Two qubits with ZZ coupling, and one mode with anisotropic coupling

With Pauli matrices X, Y, Z and an untruncated oscillator a, in units of a's quantum,
H = 0.5(Z₁ + Z₂) + 0.5Z₁Z₂ + a†a + [(0.8X₁ + 0.4iY₁)a† + h.c.].
Bound the ground energy E from below, by sums of squares and by constraints on the ground state's moments.

Bounds are rounded outwards (lower ones down, upper ones up). Gaps and percentages come from the printed numbers, unless stated otherwise.

H is real and commutes with Z₂ and Z₁(−1)^(a†a). A Ritz state with up to 8 quanta gives E ≤ −1.361337, which is S ≈ 0.861 below the uncoupled level at −0.500. Dropping the square A†A with A = 0.8X₁ + 0.4iY₁ + a leaves −0.8 + 1.14Z₁ + 0.5Z₂ + 0.5Z₁Z₂, so E ≥ −1.9400, a gap of 0.67 S.

Any other squares A†A may be dropped too, if what remains acts on the qubits alone. Letting A combine a, a† and qubit operators of the same symmetry gives −1.5409, closing 69% of that gap. Further terms in A, the best pair first, with the runners-up in brackets:
Z₁a and Z₁a†: −1.3761, 97% closed (in their place, the pair with Z₁Z₂a would reach about −1.4239 and that with Z₂a −1.5409).

Pruned and rounded, such a certificate is H = R + Σ Qᵢⱼvᵢ†vⱼ, with Q positive semidefinite and given by its lower triangle:
v = (X₁, iY₁, a, a†, Z₁a, Z₁a†),
Q = [0.38; −0.07, 0.38; 0.29, 0.09, 0.42; 0.11, −0.11, 0, 0.08; 0.09, 0.29, 0.07, 0, 0.42; −0.11, 0.11, 0, −0.07, 0, 0.08].
Expanding reproduces H's terms with oscillators, here up to adjoints:
X₁a: 0.29 + 0.11 + 0.29 + 0.11 = 0.8
iY₁a: −0.09 − 0.11 − 0.09 − 0.11 = −0.4
a†a: 0.42 + 0.08 + 0.42 + 0.08 = 1
Z₁a†a: 2·0.07 − 2·0.07 = 0
What remains is R = −0.92 + 0.5(Z₁ + Z₂) + 0.5Z₁Z₂, whose lowest eigenvalue gives E ≥ −1.42. This short version closes 90% of the first gap.

Allowing every A that is linear in the oscillator is the same as minimizing ⟨H⟩ over moments of degree 2 with all ⟨A†A⟩ ≥ 0, and gives −1.3761. An eigenstate also has ⟨[H, O]⟩ = 0, which that optimum violates. Of the most violated cases, these four gain most, with shares from unrounded bounds:
[H, X₁a] = −0.8 + 0.4Z₁ − X₁a + iY₁a + iY₁Z₂a − 0.8(Z₁a² − Z₁a†a) has the mean 0.11. Imposed alone, it closes 28% of what is left.
[H, X₁Z₂a] = −0.8Z₂ + 0.4Z₁Z₂ + iY₁a − X₁Z₂a + iY₁Z₂a − 0.8(Z₁Z₂a² − Z₁Z₂a†a) has the mean −0.11. Imposed alone, it closes 28% of what is left.
[H, iY₁Z₂a] = 0.4Z₂ − 0.8Z₁Z₂ + X₁a + X₁Z₂a − iY₁Z₂a − 1.6(Z₁Z₂a² + Z₁Z₂a†a) has the mean −0.11. Imposed alone, it closes 6.9% of what is left.
[H, iY₁a] = 0.4 − 0.8Z₁ + X₁a − iY₁a + X₁Z₂a − 1.6(Z₁a² + Z₁a†a) has the mean 0.11. Imposed alone, it closes 6.9% of what is left.
A ground state has ⟨O†[H, O]⟩ ≥ 0 as well, since O cannot lower its energy. One case limits the fourth moment:
O = a²: ⟨1.6X₁a†²a + 0.8iY₁a†²a + 2a†²a²⟩ ≤ 0.

In the table O runs over the products whose commutator fits the degree, and ⟨Oᵢ†[H, Oⱼ]⟩ is a positive matrix.
constraints | moments | lower bound | gap/S | time
degree 2: squares | 15 | −1.3761 | 0.017 | 10 ms
and [H, O] | 15 | −1.3707 | 0.011 | 20 ms
and O†[H, O] | 15 | −1.3707 | 0.011 | 40 ms
degree 4: squares alone | 35 | −1.3761 | 0.017 | 40 ms
and O†[H, O] for O = a² | 35 | −1.36165 | 3.6e-4 | 30 ms
and [H, O] | 35 | −1.36153 | 2.2e-4 | 30 ms
and O†[H, O] | 35 | −1.361378* | 4.8e-5 | 80 ms
*Proved, but the solver was too inaccurate to tell whether these constraints give more.
Squares of degree 4 alone gain nothing, as their quartic terms cannot cancel. The solver's residuals are bounded with the ground state's ‖aᵏψ‖ ≤ 1.2ᵏ, which follows from taking those powers for O. Maximizing ⟨H⟩ under the last row's constraints gives E ≤ −1.36063 with no trial state.

With ⟨H⟩ held below the Ritz bound, the sixth row encloses these moments of the equal mixture of ground states:
moment | first row's optimum (uncertified) | proved
⟨Z₁⟩ | −0.326 | [−0.3303, −0.3295]
⟨Z₂⟩ | −1.000 | [−1.0000, −0.9991]
⟨Z₁Z₂⟩ | 0.326 | [0.3295, 0.3303]
⟨X₁a⟩ | −0.698 | [−0.6455, −0.6450]
⟨iY₁a⟩ | 0.320 | [0.3283, 0.3288]
⟨a²⟩ | 0.430 | [0.3845, 0.3851]
⟨a†a⟩ | 0.497 | [0.4335, 0.4342]